A moment bootstrap for the spinless t–V model on the body-centred cubic lattice at n = 1/2

Spinless fermions move on an infinite three-dimensional lattice. The bond vectors, in the lattice basis, are (1,0,0), (0,1,0), (0,0,1), (1,1,1). Each site has eight bonds.

  H = Σ_bonds [−t T_ij + V q_i q_j],

with T_ij = c†_i c_j + h.c. and q_i = n_i − ½. Here t = 1 and V = 2. There are n = 1/2 fermions per site, and e is the ground-state energy per site. Which families of operators raise the lower bound on e most?

Bounds on e are rounded outwards (lower ones down, upper ones up), and a tiny safety margin can shift even round values. Gaps and percentages come from the rounded bounds.

For any operators O_a, the matrix ⟨O_a† O_b⟩ is positive semidefinite. The expectation values (moments) of a ground state averaged over the symmetries of H, particle–hole included, obey this. So the least energy of all symmetric moments that do, and that have the given density, is a lower bound, which a sum of squares certifies. Sites are named by position, so 100 is the site at (1,0,0). The equation of motion
  [c(111), H] = −[c(000) + c(011) + c(101) + c(110) + c(112) + c(121) + c(211) + c(222)] + 2 [q(000) + q(011) + q(101) + q(110) + q(112) + q(121) + q(211) + q(222)] c(111)
suggests which O to try.

Positive density matrices on single bonds, kept throughout, give e ≥ −6.0001. At that optimum the amplitudes g = ⟨c†_i c_j⟩ around a site have Σg² = 8 × 0.500² ≈ 2.000, above Pauli's limit ⟨n⟩(1 − ⟨n⟩) = 0.500 × 0.500 ≈ 0.250. Operators are taken from windows: those of radius 0 to 2, counted in bonds, around the sites 000 001 011 111 hold 4, 24 and 72 sites. Taking as O every c_i and c†_i in the largest window gives −3.1153. With windows of radius 0, 1 and 2 this bound is −4.0001, −3.1855 and −3.1153.

Upper bounds come from trial states. Uncorrelated sites, filled at random, have energy 0. A Hartree–Fock state in a doubled cell (densities that differ by up to 0.94 on equivalent sites) gives e ≤ −2.2601. Separate rods holding 2/3 of the bonds, in matrix-product states of bond dimension 50, give e ≤ −1.0636. A gap is the distance from a lower bound to −2.2601, relative to the energy 2.2601 gained over the uncorrelated sites.

Each round now tries every remaining family and keeps the best. One-site operators fill the window of radius 2, and the others that of radius 1, which has 48 bonds. Here a pair i, j is a bond; l is two bonds from i. Adjoints are included. The 6-site ρ is the density matrix of the sites 000 001 011 101 111 112. Each entry is the rise of the rounded lower bound, in percent of the distance 0.8552 from −3.1153 to the upper bound, and 0 stands for anything under 0.05.
family | new moments at first | round 1 | round 2
{n_i, c†_i c_j} | 77 | 32.9 | 3.1
c_i c_j | 29 | 0 | 0
q_i c_j | 71 | 94.0 | kept
q_i q_j | 29 | 0 | 0
c_i c_l | 97 | 0 | 0
6-site ρ | 29 | 71.9 | 0
Most of what 6-site ρ offered in round 1 is also supplied by q_i c_j. Most of what {n_i, c†_i c_j} offered in round 1 is also supplied by q_i c_j.

In the ladder each row adds to those above it. The last columns are some uncertified means at one optimum. Sums and limits use their unrounded values.
added | moments | largest matrix | seconds for this solve alone | lower bound | gap | T_ij | q_i q_j | Σg² | Pauli's limit
bonds only | 2 | 2 | <0.1 | −6.0001 | 165% | 1.000 | −0.250 | 2.000 | 0.250
c_i | 11 | 72 | <0.1 | −3.1153 | 38% | 0.279 | −0.250 | 0.155 | 0.250
q_i c_j | 82 | 168 | 0.5 | −2.3112 | 2.3% | 0.144 | −0.217 | 0.042 | 0.250
{n_i, c†_i c_j} | 153 | 169 | 1 | −2.2846 | 1.1% | 0.133 | −0.219 | 0.035 | 0.250
all the others at once | 334 | 217 | 3 | −2.2846 | 1.1% | 0.133 | −0.219 | 0.035 | 0.250

From the bound −2.2846 after round 2, leaving out c_i costs 0.6748; q_i c_j costs 0.5496; {n_i, c†_i c_j} costs 0.0266.

The gap 0.0245 of the best bound splits among the terms of H by the difference of their uncertified means:
term | coefficient per site | mean in the bound | in the best trial state | part of the gap
T_ij | −4 | 0.13308 | 0.12030 | 0.0511
q_i q_j | 8 | −0.21903 | −0.22237 | −0.0267
These approximate parts add up to 0.0244.

Result: −2.2846 ≤ e ≤ −2.2601, a gap of 1.1%.